Spectral gap of a quantum graph with ten vertices and 17 wires

The wires are AB, AJ, BJ, CD, EI of length 1; AE, BC, CE, DF, EF, FH of length 2; BE, DG, GH, GI, HI, IJ of length 3. The Hamiltonian is −d²/dx², with ψ continuous and outgoing slopes that add up to zero at each vertex, so λ₁ = 0. Bound the gap λ₂. Does an extra wire raise it or lower it?

Bounds are rounded outwards (lower ones down, upper ones up). Percentages and ratios come from the printed bounds.

No single cut disconnects the graph, so rearrangement compares it with a ring of the same length 35: λ₂ ≥ 4π²/1225 ≥ 0.0322.

From above, take ψ linear on each wire, with A = −7, B = −7, C = −2, D = 2, E = −3, F = 3, G = 8, H = 7, I = 0, J = −7.

wire | ℓ | ∫ψ′² | ∫ψ | ∫ψ²
AB | 1 | 0 | −7 | 49
AE | 2 | 8 | −10 | 158/3
AJ | 1 | 0 | −7 | 49
BC | 2 | 25/2 | −9 | 134/3
BE | 3 | 16/3 | −15 | 79
BJ | 1 | 0 | −7 | 49
CD | 1 | 16 | 0 | 4/3
CE | 2 | 1/2 | −5 | 38/3
DF | 2 | 1/2 | 5 | 38/3
DG | 3 | 12 | 15 | 84
EF | 2 | 18 | 0 | 6
EI | 1 | 9 | −3/2 | 3
FH | 2 | 8 | 10 | 158/3
GH | 3 | 1/3 | 45/2 | 169
GI | 3 | 64/3 | 12 | 64
HI | 3 | 49/3 | 21/2 | 49
IJ | 3 | 49/3 | −21/2 | 49
all | 35 | 865/6 | 3 | 2480/3

With its mean removed, λ₂ ≤ (865/6)/(2480/3 − 3²/35) = 30275/173546 ≤ 0.1745.

On all such functions, ∫ψ′² − 0.15∫ψ² has the diagonal (2.3, 2.483, 1.75, 1.533, 2.333, 1.2, 0.55, 0.7667, 1.5, 2.083) and the off-diagonals −1.025 for ℓ = 1, −0.55 for ℓ = 2 and −0.4083 for ℓ = 3. Of its pivots 2.30, 2.03, 1.60, 0.877, 1.41, 0.353, −0.094, 10.8, 2.74, 0.352, one is negative, so these functions' gap exceeds 0.15. The rest of a general ψ vanishes at the vertices, adds its energy without a cross term, and costs at least π²/9. By Cauchy–Schwarz, 1/λ₂ ≤ 1/0.15 + 9/π², so λ₂ ≥ 0.1319. Dividing the wires into equal elements, the same two arguments give:

length | nodes | lower | upper | width/upper | time
1 | 28 | 0.1594 | 0.1622 | 1.7% | 2 ms
1/2 | 63 | 0.15985 | 0.16051 | 0.41% | 3 ms
1/4 | 133 | 0.15993 | 0.16011 | 0.11% | 9 ms
1/8 | 273 | 0.159960 | 0.160001 | 0.026% | 50 ms

On a wire of length ℓ, a solution of energy k² is fixed by its end values, which allows an exact count. The number of levels below k² is Σ⌊kℓ/π⌋ plus the number of negative Gaussian pivots of the vertex matrix with diagonal Σ cot kℓ and off-diagonals −1/sin kℓ.

Here every kℓ is below π, so only the pivots count.

k | pivots, A to J | count
0.39995 | 5.70, 4.93, 3.91, 2.04, 3.10, 0.353, −3.60, 5.60, 5.63, 0.00035 | 1
0.39996 | 5.70, 4.93, 3.91, 2.04, 3.10, 0.353, −3.61, 5.60, 5.63, −2.8×10⁻⁵ | 2

The count alone gives 0.1599600 ≤ λ₂ ≤ 0.1599681, and its lower bound is 5.0 times the first one.

An extra wire adds both a connection and some length. The same count is repeated for four of the 45 pairs of vertices, starting where the trial ψ differs most.

added | ℓ | trial ψ at its vertices | new λ₂ ≥ | new λ₂ ≤ | change of midpoint
AG | 1 | −7, 8 | 0.25726 | 0.25727 | +61%
AG | 3 | −7, 8 | 0.20926 | 0.20927 | +31%
AG | 8 | −7, 8 | 0.13630 | 0.13631 | −15%
AD | 1 | −7, 2 | 0.18368 | 0.18369 | +15%
AD | 3 | −7, 2 | 0.16786 | 0.16787 | +4.9%
AD | 8 | −7, 2 | 0.12210 | 0.12211 | −24%
BC | 1 | −7, −2 | 0.16538 | 0.16539 | +3.4%
BC | 3 | −7, −2 | 0.15143 | 0.15144 | −5.3%
BC | 8 | −7, −2 | 0.10743 | 0.10744 | −33%
FI | 1 | 3, 0 | 0.16189 | 0.16190 | +1.2%
FI | 3 | 3, 0 | 0.16027 | 0.16028 | +0.19%
FI | 8 | 3, 0 | 0.13548 | 0.13549 | −15%

Among these, the largest rise is 61%, for AG of length 1, and the largest fall is 33%, for BC of length 8.